Ground state of 9 particles with the inverse-cube repulsion 1/r³ on an oblate spheroid

9 identical classical particles lie on the spheroid ρ² + (z/0.25)² = 1 (ρ is the distance from the z axis). Each of the 36 pairs adds v = 1/r³, with r the straight-line distance. Enclose the lowest energy E₀ over all configurations.

Bounds are rounded outwards (lower ones down, upper ones up). Gaps come from the printed bounds.

The tangent in r² at r = 1.5 gives v ≥ 0.74074 − 0.19754r² (rounded outwards). All points lie in a ball of squared radius 1, so Σ_pairs r² ≤ 81, and E₀ ≥ 10.6. A regular 9-gon at ρ = 1 has the distances 0.684, 1.286, 1.732, 1.97. Unrounded, they give v = 3.124, 0.4707, 0.1925, 0.1309, so E₀ ≤ 35.27.

The best of 600 numerical descents (point group C8v), with its particles grouped by place on the meridian, and with distances and energies from the unrounded positions:
particles | ρ | z | azimuths φ (°) | nearest r | Σv within
8 | 1 | 0.004 | 0 45 90 135 180 225 270 315 | 0.765 | 22.4475
1 | 0 | −0.25 | – | 1.032 | 0
Pairs between rows add 7.2877. The total, verified and rounded up, gives E₀ ≤ 29.7352.

Let K(x, x′) = Σ_m K_m(s, s′) cos m(φ − φ′), s being the place on the meridian. If each K_m is a positive semidefinite form in a few functions of s, then Σ_ij K, with i = j included, is a sum of squares. Subtracting it and sharing the one-body terms among the pairs gives E₀ ≥ 36 min [v − 2K(x, x′) + W(x) + W(x′)] with W = −K(x, x)/8. With functions adapted to the trial configuration above, a semidefinite program picks K at sampled positions, and the minimum is then bounded rigorously on small cells that cover all positions. Its dual, the relaxed optimum, is a pair distribution that no configuration need have. The table gives its (uncertified) particle count and mean z in zones cut midway between the rows above, omitting zones with under 0.01 and merging neighbours whose means nearly coincide. Gaps are relative to 9a|v′(a)| = 60.3, with a = 0.765 the median nearest distance.
functions for m = 0, 1, … | relaxed optimum | lower bound | gap | seconds
2 1 1 | 9 at ≈0 | 17.4 | 20% | 5.4
4 1 1 1 1 | 8.45 at 0.01, 0.55 at −0.25 | 27.13 | 4.3% | 5.3
6 3 3 1 1 1 1 | 8.33 at 0.02, 0.67 at −0.24 | 29.511 | 0.37% | 7.6
8 5 5 3 3 2 1 1 1 | 8.47 at 0.02, 0.53 at −0.25 | 29.6761 | 0.098% | 8.4
10 8 7 6 5 4 3 3 2 1 1 1 1 | 8.15 at 0.01, 0.85 at −0.25 | 29.7269 | 0.014% | 9.0

A harmonic costs nothing on a thin ring where its own sum vanishes. On the trial's largest row, the unrounded angles give Σ_ij cos m(φ − φ′) = 0, 0, 0, 0, 0, 0, 0, 64, 0, 0, 0, 0 for m = 1 to 12. Most of the best kernel's gap of 0.0083 is lost in passing from sampled positions to whole cells.

The number n of particles with z > 0.25 cos(13π/16) ≈ −0.208 is 8 in the trial and 8.15 in the best kernel's relaxed optimum. Once n is fixed, pairs with two, one or no particles there can have separate minima. For n = 8 a new kernel gives 28 × 0.8010264 + 8 × 0.9126956 ≥ 29.7303. One more kernel is made for n = 0 to 7 together and one for n = 9 (29 s in all), and each n takes the best bound from any kernel, the earlier ones included:
n | E, at least
0 to 5 | 39.5599
6 | 36.1225
7 | 32.5171
8 | 29.7303
9 | 29.7272
Bounds above 29.7352 rule out all but n = 8 and 9 for a ground state. In all, 29.7272 ≤ E₀ ≤ 29.7352, a gap of 0.013% against the tangent's 32%.